BH⁵⁺ at a bond length of 0.8, 2pσ state: a lower bound for an excited state, by cutting at its nodes

An electron moves around two fixed nuclei on the z axis: A, of charge 5, at z = −0.4, and B, of charge 1, at z = 0.4. The boron nucleus is A, not B. The electron's distances are a from A and b from B. In atomic units, without the constant Coulomb energy between A and B,
  H = −∇²/2 + V, with V = −5/a − 1/b.
Use the prolate spheroidal coordinates λ = 5(a + b)/4 and μ = 5(a − b)/4, and let p = λ² − μ², so that λ ≥ 1, −1 ≤ μ ≤ 1 and V = 10μ/p − 15λ/p. The eigenfunctions with angular momentum 0 about the axis can be taken to be a function of λ times a function of μ. E is the energy of the one with no nodes in λ and one node in μ, named here by its united-atom limit. Numerically, E ≈ −4.81203 (computed). The task is to prove E ≥ −4.815 without a basis set.

On functions of λ and μ, 0.32p(H + 4.815) acts as the sum of
  L = −(λ² − 1)∂²/∂λ² − 2λ∂/∂λ + 1.5408λ² − 4.8λ and
  M = −(1 − μ²)∂²/∂μ² + 2μ∂/∂μ + 3.2μ − 1.5408μ².
Let F be L's eigenvalue with no nodes, and G be M's with one node. If −4.815 is replaced by a higher energy, F + G falls, because p > 0, and it vanishes at E. So the claim is that F + G ≥ 0. Numerically F ≈ −1.87567 and G ≈ 1.87788, so the two lower bounds can afford to lose 0.00221 between them.

To bound an eigenvalue with n nodes, cut the range at any n points. Vanishing there is n conditions, so by the min–max principle the eigenvalue is at least the lowest of the pieces' own lowest eigenvalues, for functions that vanish at the cuts. Nothing is lost if the cuts are at the true nodes. By Barta's inequality, a piece's lowest eigenvalue is at least the infimum of w = Lφ/φ, or Mφ/φ, for any smooth φ that is positive inside it. Take φ to be exp(−S) times a factor that vanishes at the cuts, with separate coefficients in S on each piece. Each round works on one variable, and first tries moving its cuts, if any are free to move. If there are none, or that wins back too little of the loss, it adds a term instead. The terms to try are drawn at random from a short list, with some constants sized from the computed mean of λ. They are judged by the total over the pieces, since moving the cuts can share out a gain. Optimized values are only computed. The losses come from the printed numbers, as does the final percentage, which is rounded up.

λ needs no cut.
On λ ≥ 1, with φ = exp(−αλ),
  w = −α²(λ² − 1) + (2α − 4.8)λ + 1.5408λ².
The best choice is α ≈ 0.809, for which inf w ≈ −2.20.

First cut μ at the node of the united atom's spherical harmonic, μ = 0.
On −1 ≤ μ ≤ 0, with φ = −μ exp(−αμ),
  w = 2α(1 − μ²)/μ + 2 − α²(1 − μ²) + (3.2 − 2α)μ − 1.5408μ².
The best choice is α ≈ 0.000, for which inf w ≈ −2.7.
On 0 ≤ μ ≤ 1, with φ = μ exp(−αμ),
  w = 2α(1 − μ²)/μ + 2 − α²(1 − μ²) + (3.2 − 2α)μ − 1.5408μ².
The best choice is α ≈ 0.118, for which inf w ≈ 3.4.

Round 1. The bounds lose 0.32 on F and 4.6 on G, so work on G. The lowest piece is −1 ≤ μ ≤ 0. A piece's level rises as it shrinks, so adjust the cut numerically, towards equal bounds. Rounded, the new cut is at μ = −0.554, and inf w on the pieces is 1.34 and 1.35.

Round 2. The bounds lose 0.32 on F and 0.54 on G, so work on G. An attempt to move the cut gains little. The piece whose bound is furthest below its own computed level is −0.554 ≤ μ ≤ 1, where the best S is about 0.7994μ, for which w is 2.02, 2.24, 2.21, 1.92 and 1.52 at μ = −0.5, −0.1, 0.2, 0.6 and 0.9. Try another term in S:
  term | inf w on each piece
  μ⁶ | 1.47, 1.63
  1/(2 − μ) | 1.51, 1.86
  ln(2 + μ) | 1.49, 1.85
  μ³ | 1.50, 1.66
  μ⁴ | 1.49, 1.76
Keep 1/(2 − μ), which has the highest total, so that S = αμ + β/(2 − μ).

Round 3. The bounds lose 0.32 on F and 0.37 on G, so work on G. The lowest piece is −1 ≤ μ ≤ −0.554. A piece's level rises as it shrinks, so adjust the cut numerically, towards equal bounds. Rounded, the new cut is at μ = −0.573, and inf w on the pieces is 1.771 and 1.774.

Round 4. The bounds lose 0.32 on F and 0.11 on G, so work on F. The best S is about 0.8λ, for which w is −1.79, −2.17, −1.59, 7.75 and 60.21 at λ = 1.1, 1.6, 2.6, 5.1 and 10.1. Try another term in S:
  term | inf w
  ln(1 + λ) | −1.907
  ln(3 + λ) | −2.021
  1/λ | −1.990
  1/(1 + λ) | −1.911
Keep ln(1 + λ), so that S = αλ + β ln(1 + λ).

Round 5. The bounds lose 0.031 on F and 0.11 on G, so work on G. An attempt to move the cut gains little. The piece whose bound is furthest below its own computed level is −0.573 ≤ μ ≤ 1, where the best S is about 0.944μ − 0.6/(2 − μ), for which w is 1.99, 2.01, 1.93, 1.78 and 1.95 at μ = −0.5, −0.1, 0.2, 0.6 and 0.9. Try another term in S:
  term | inf w on each piece
  ln(2 − μ) | 1.772, 1.892
  μ⁶ | 1.772, 1.834
  μ⁴ | 1.772, 1.839
Keep ln(2 − μ), which has the highest total, so that S = αμ + β/(2 − μ) + γ ln(2 − μ).

Round 6. The bounds lose 0.031 on F and 0.11 on G, so work on G. The lowest piece is −1 ≤ μ ≤ −0.573. A piece's level rises as it shrinks, so adjust the cut numerically, towards equal bounds. Rounded, the new cut is at μ = −0.5797, and inf w on the pieces is 1.8714 and 1.8706.

Round 7. The bounds lose 0.031 on F and 0.0073 on G, so work on F. The best S is about 1.24128λ − 1.07 ln(1 + λ), for which w is −1.867, −1.907, −1.813, −1.226 and 0.301 at λ = 1.1, 1.6, 2.6, 5.1 and 10.1. Try another term in S:
  term | inf w
  1/(3 + λ) | −1.90149
  λ³ | not tried, as it would send w to −∞ for large λ
  ln(3 + λ) | −1.87711
  ln(λ) | −1.88037
Keep ln(3 + λ), so that S = αλ + β ln(1 + λ) + γ ln(3 + λ).

Round 8. The bounds lose 0.0014 on F and 0.0073 on G, so work on G. An attempt to move the cut gains little. The piece whose bound is furthest below its own computed level is −0.5797 ≤ μ ≤ 1, where the best S is about 1.311385μ + 0.56595/(2 − μ) + 1.35 ln(2 − μ), for which w is 1.8870, 1.8874, 1.8757, 1.8738 and 1.8886 at μ = −0.5, −0.2, 0.2, 0.6 and 0.9. Try another term in S:
  term | inf w on each piece
  μ² | 1.8714, 1.8775
  μ⁴ | 1.8714, 1.8713
  1/(2 + μ) | 1.8714, 1.8758
  μ⁶ | 1.8714, 1.8774
Keep μ², which has the highest total, so that S = αμ + β/(2 − μ) + γ ln(2 − μ) + δμ².

Round 9. The bounds lose 0.0014 on F and 0.0065 on G, so work on G. The lowest piece is −1 ≤ μ ≤ −0.5797. A piece's level rises as it shrinks, so adjust the cut numerically, towards equal bounds. Rounded, the new cut is at μ = −0.58004, and inf w on the pieces is 1.87651 and 1.87654.

Round 10. The bounds lose 0.0014 on F and 0.0014 on G, so work on F. The best S is about 1.19883λ − 1.512 ln(1 + λ) + ln(3 + λ), for which w is −1.8758, −1.8762, −1.8771, −1.6805 and 1.3239 at λ = 1.1, 1.6, 2.6, 5.1 and 10.1. Try another term in S:
  term | inf w
  1/(1 + λ) | −1.87581
  1/λ | −1.87599
  ln(λ) | −1.87588
  λ² | not tried, as it would send w to −∞ for large λ
Keep 1/(1 + λ), so that S = αλ + β ln(1 + λ) + γ ln(3 + λ) + δ/(1 + λ).

The bounds are now about −1.87581 and 1.87651, whose sum is safely positive. So it is enough to prove F ≥ −1.8762 and G ≥ 1.8762. On each piece, try subsets of the terms, and keep the fewest that leave room for rounding. Round their coefficients one at a time, optimizing the rest again. With these rounded coefficients, each piece's inequality is one for a polynomial on an interval, and is proved by Bernstein subdivision:
  λ ≥ 1: φ = exp(−S) with S = 1.2349λ − 0.886 ln(1 + λ) + 0.4/(1 + λ) gives w ≥ −1.8762
  −1 ≤ μ ≤ −0.58004: φ = (−0.58004 − μ) exp(−S) with S = 1.3296μ + 0.58/(2 − μ) + 1.4 ln(2 − μ) gives w ≥ 1.8762
  −0.58004 ≤ μ ≤ 1: φ = (0.58004 + μ) exp(−S) with S = 1.1042μ + 0.292/(2 − μ) + 0.8 ln(2 − μ) − 0.036μ² gives w ≥ 1.8762
Hence F + G ≥ 0, and E ≥ −4.815, which is within 0.062% of the computed E.